Barta's bound for the Heisenberg model on a 16-site fragment of the simple cubic lattice

For 16 spins 1/2, H = Σ Sᵢ·Sⱼ over 23 bonds: 1–2, 1–4, 2–7, 3–4, 3–9, 4–5, 4–7, 4–11, 5–12, 6–7, 6–13, 7–8, 7–14, 8–16, 9–10, 9–11, 10–12, 11–12, 11–14, 13–14, 13–15, 14–16, 15–16. Bound the lowest energy E with total Sᶻ = 0, and the step from E to the lowest energy with Sᶻ = 1.

Bounds are rounded outwards (lower ones down, upper ones up) unless marked “about”. Errors and the step's range come from the printed bounds.

Rotating the sublattice {1,3,5,7,10,11,13,16} by π about z (Marshall) makes every exchange element −1/2, so E ≥ min Hψ/ψ for any ψ > 0 on the 12,870 configurations with 8 spins down. By Lieb–Mattis the ground state has spin (8 − 8)/2 = 0, so E is its energy. If a counts antiparallel bonds, ψ = 1 has Hψ/ψ = 5.75 − a. As a is at most 23 and averages 23×2×8×8/(16×15) = 184/15, −17.25 ≤ E ≤ −6.516.

Take ψ = tᵃ with t = 1.27. Exchanging an antiparallel bond's spins adds −½t^(the change in a) to the diagonal energy. The worst configuration at each a:
a | configurations | down spins of the worst | Hψ/ψ
23 | 2 | {2,4,6,8,9,12,14,15} | −5.75 − ½(t⁻² + 8t⁻³ + 10t⁻⁵ + t⁻⁶ + 2t⁻⁷ + t⁻⁸) ≥ −9.907
21 | 2 | {1,4,6,8,9,12,14,15} | −4.75 − ½(t² + 12t⁻³ + t⁻⁴ + 6t⁻⁵ + t⁻⁶) ≥ −9.705
20 | 16 | {1,3,5,7,8,10,11,13} | −4.25 − ½(t³ + t⁻¹ + t⁻² + 9t⁻³ + t⁻⁴ + 5t⁻⁵ + t⁻⁶ + t⁻⁷) ≥ −9.337
19 | 42 | {1,3,5,7,10,11,14,15} | −3.75 − ½(2t + 4t⁻¹ + t⁻² + 7t⁻³ + 4t⁻⁵ + t⁻⁶) ≥ −9.338
18 | 126 | {1,4,6,7,9,12,14,15} | −3.25 − ½(t³ + t + 1 + 5t⁻¹ + 7t⁻³ + t⁻⁴ + 2t⁻⁵) ≥ −9.582
17 | 236 | {2,4,6,8,9,11,12,15} | −2.75 − ½(t⁶ + 8t⁻¹ + t⁻² + 6t⁻³ + t⁻⁴) ≥ −9.965
16 | 490 | {2,4,6,7,8,9,12,15} | −2.25 − ½(t⁷ + 2t + 1 + 2t⁻¹ + 10t⁻³) ≥ −9.913
15 | 1080 | {1,4,6,8,9,11,12,15} | −1.75 − ½(t⁶ + t² + 1 + 12t⁻¹) ≥ −9.879
14 | 1574 | {1,2,6,8,9,11,12,15} | −1.25 − ½(t⁴ + 2t³ + 3t + 8t⁻¹) ≥ −9.654
13 | 2116 | {2,6,7,8,9,11,12,15} | −0.75 − ½(t⁴ + 2t³ + 2t² + 4t + 4t⁻¹) ≥ −9.827
12 | 2556 | {3…8,10,15} | −0.25 − ½(2t⁵ + 2t³ + 4t + 4t⁻¹) ≥ −9.718
11 | 1892 | {2,6,7,8,9,11,12,14} | 0.25 − ½(t⁶ + t⁵ + t² + 6t + 2t⁻¹) ≥ −8.904
10 | 1326 | {1,3…8,10} | 0.75 − ½(t⁷ + t⁵ + 2t³ + 3t + 1 + 2t⁻¹) ≥ −8.808
9 | 972 | {2,6…10,13,14} | 1.25 − ½(t⁸ + 2t³ + 2t² + 4t) ≥ −8.336
8 | 288 | {3,4,6,7,9,11,13,14} | 1.75 − ½(2t⁵ + 6t³) ≥ −7.699
7 | 118 | {1,3,4,5,9,11,12,15} | 2.25 − ½(t⁸ + t⁶ + t² + 4t) ≥ −6.579
6 | 14 | {1…8} | 2.75 − ½(2t⁷ + 4t³) ≥ −6.676
5 | 18 | {1…5,9,11,12} | 3.25 − ½(2t⁶ + t³ + 2t) ≥ −3.241
3 | 2 | {1,3,4,5,9,10,11,12} | 4.25 − ½(t⁸ + t⁶ + t²) ≥ −2.039
So E ≥ −9.965. Raising t worsens the row a = 17, and lowering it a = 23. Numerically, those values of a hold 13% and 12% of the true state's weight.

For comparison, H is the sum of the stars of 2, 3, 4 and 5 bonds around {1,3,5,7,10,11,13,16}, with the minima −(2 + 2)/4, −(3 + 2)/4, −(4 + 2)/4 and −(5 + 2)/4, so E ≥ −4×1 − 2×1.25 − 1.5 − 1.75 = −9.75.

The eigenvector certifies −8.67643 ≤ E ≤ −8.67642. Barta's and Rayleigh's bounds, each optimized, with parameters counted after symmetry and errors relative to that upper end:
  tᵃ (1 parameter): −9.955 (15%) and −8.265 (4.7%)
  a factor per bond (9 parameters, 0.1 s): −9.387 (8.2%) and −8.464 (2.4%)
  + pairs at distance 2 (21 parameters, 0.2 s): −9.178 (5.8%) and −8.575 (1.2%)
  + all pairs (33 parameters, 0.4 s): −9.018 (3.9%) and −8.618 (0.67%)
Rayleigh's best t is about 1.387, and at its unrounded value Barta's bound is about −12.9.

With 7 spins down, such functions give [−8.903, −8.424]. So by them alone the singlet–triplet gap lies between −8.903 + 8.618 = −0.285 and −8.424 + 9.018 = 0.594, which doesn't even show its sign. That sector's eigenvector certifies [−8.46581, −8.46580], and the two eigenvectors narrow the difference to [0.21061, 0.21063].